Quantum Max Cut on a 3-regular graph with 12 vertices and 18 edges

On 12 qubits, hᵢⱼ = (1 − SWAPᵢⱼ)/2 projects on a singlet. Bound the top eigenvalue λ of Σ hᵢⱼ over the 18 edges 1–2, 1–3, 1–6, 2–3, 2–5, 3–4, 4–5, 4–8, 5–6, 6–7, 7–8, 7–11, 8–9, 9–10, 9–12, 10–11, 10–12, 11–12.

Bounds are rounded outwards (lower ones down, upper ones up). Percentages come from the printed bounds, and the share of λ that the matching achieves is rounded down.

Any state's score bounds λ from below. A maximum cut, {1,3,5,7,8,10,12} | {2,4,6,9,11}, misses 1–3, 7–8, 10–12, and scores 15/2 as a product state. Singlets on the matching 1–3, 2–5, 4–8, 6–7, 9–12, 10–11 leave 1/4 on the other edges, and score 6 + 12/4 = 9.

From above, a star of d edges has Σh ≤ (d+1)/2, so the positive parts of 2⟨h⟩ − 1 form a fractional matching. Its dual, yᵢ + yⱼ ≥ 1 with y = 1/2 on every vertex, gives λ ≤ (18 + 6)/2 = 12.

Squares of Hermitian operators are nonnegative, and expand by h² = h and {hᵢⱼ, hᵢₖ} = (hᵢⱼ + hᵢₖ − hⱼₖ)/2. Images are under the 4 symmetries generated by (10 12) and (1 3)(4 6)(7 8)(9 11).
  (7 − 5h₂,₅ − 2(h₄,₅ + h₅,₆))² = 49 − 35h₂,₅ − 17(h₄,₅ + h₅,₆) − 5(h₂,₄ + h₂,₆) − 2h₄,₆, weight 19
  (10 − 7h₁,₆ − 3h₅,₆ − 4h₆,₇)² = 100 − 66.5h₁,₆ − 34.5h₅,₆ − 44h₆,₇ − 10.5h₁,₅ − 14h₁,₇ − 6h₅,₇, weight 10, 2 images
  (8 − 3h₄,₈ − 5h₇,₈ − 4h₈,₉)² = 64 − 25.5h₄,₈ − 37.5h₇,₈ − 32h₈,₉ − 7.5h₄,₇ − 6h₄,₉ − 10h₇,₉, weight 9, 2 images
  (7 − 3h₇,₁₁ − 4(h₁₀,₁₁ + h₁₁,₁₂))² = 49 − 21h₇,₁₁ − 26(h₁₀,₁₁ + h₁₁,₁₂) − 6(h₇,₁₀ + h₇,₁₂) − 8h₁₀,₁₂, weight 18, 2 images
  (3 − 2(h₁,₂ + h₁,₃ + h₂,₃))² = 9 − 6(h₁,₂ + h₁,₃ + h₂,₃), weight 111
  (3 − 2(h₉,₁₀ + h₉,₁₂ + h₁₀,₁₂))² = 9 − 6(h₉,₁₀ + h₉,₁₂ + h₁₀,₁₂), weight 33, 2 images
The weighted sum is ≥ 0, with constant 19×49 + 2×10×100 + 2×9×64 + 2×18×49 + 111×9 + 2×33×9 = 7440. Dropping non-edges, each coefficient of −h should reach 666:
  1–2, 2–3: 111×6 = 666
  1–3: 111×6 = 666
  1–6, 3–4: 10×66.5 = 665, short by 1 each
  2–5: 19×35 = 665, short by 1
  4–5, 5–6: 19×17 + 10×34.5 = 668
  4–8, 6–7: 10×44 + 9×25.5 = 669.5
  7–8: 2×9×37.5 = 675
  7–11, 8–9: 9×32 + 18×21 = 666
  9–10, 9–12, 10–11, 11–12: 18×26 + 33×6 = 666
  10–12: 2×18×8 + 2×33×6 = 684
Since h ≤ 1, λ ≤ (7440 + 3)/666 < 11.1757.

Diagonalization certifies 10.30530 ≤ λ ≤ 10.30531. Measured from the lower end, the stars are 16% off and these squares 8.4%. At level k of a hierarchy, a semidefinite program finds the best sum of squares of degree-k polynomials in Paulis or swaps:
  Pauli level 1 (32 moments): λ ≤ 13.9936, 36% off
  swap level 1 (592 moments, 0.2 s): λ ≤ 10.5292, 2.2% off
  Pauli level 2 (592 moments, 0.5 s): λ ≤ 10.3529, 0.46% off
  swap level 1 plus products of two edges (2108 moments, 7 s): λ ≤ 10.30536, <0.001% off

Uncertified ⟨h⟩ at swap level 1 (in brackets, the top eigenstate), for one edge of each symmetry class: 0.49 (0.49) on 1–2, 0.44 (0.39) on 1–3, 0.75 (0.80) on 1–6, 0.80 (0.81) on 2–5, 0.53 (0.51) on 4–5, 0.61 (0.53) on 4–8, 0.67 (0.81) on 7–8, 0.56 (0.35) on 7–11, 0.63 (0.73) on 9–10, 0.21 (0.00) on 10–12. The relaxation puts 12.047 on the 36 pairs within {1…9}, where a total spin ≥ 1/2 allows (9 − 1)(9 + 3)/8 = 12. That constraint with its symmetry images gives 10.5253, closing 2% of the gap.

Total spin 6 scores 0. For each lower total spin S, the top eigenvalue, and its bound from swap level 1 with ⟨hS²⟩ = S(S+1)⟨h⟩ imposed:
  S = 5, irrep [11,1], dimension 12 − 1 = 11: 2.674; bound 2.834
  S = 4, irrep [10,2], dimension 66 − 12 = 54: 5.101; bound 5.495
  S = 3, irrep [9,3], dimension 220 − 66 = 154: 7.179; bound 7.665
  S = 2, irrep [8,4], dimension 495 − 220 = 275: 8.796; bound 9.225
  S = 1, irrep [7,5], dimension 792 − 495 = 297: 9.916; bound 10.225
  S = 0, irrep [6,6], dimension 924 − 792 = 132: 10.305; bound 10.510
Only S = 0 has a bound reaching λ.

By the printed squares alone, the matching achieves 9/11.1757 ≥ 80.5% of λ.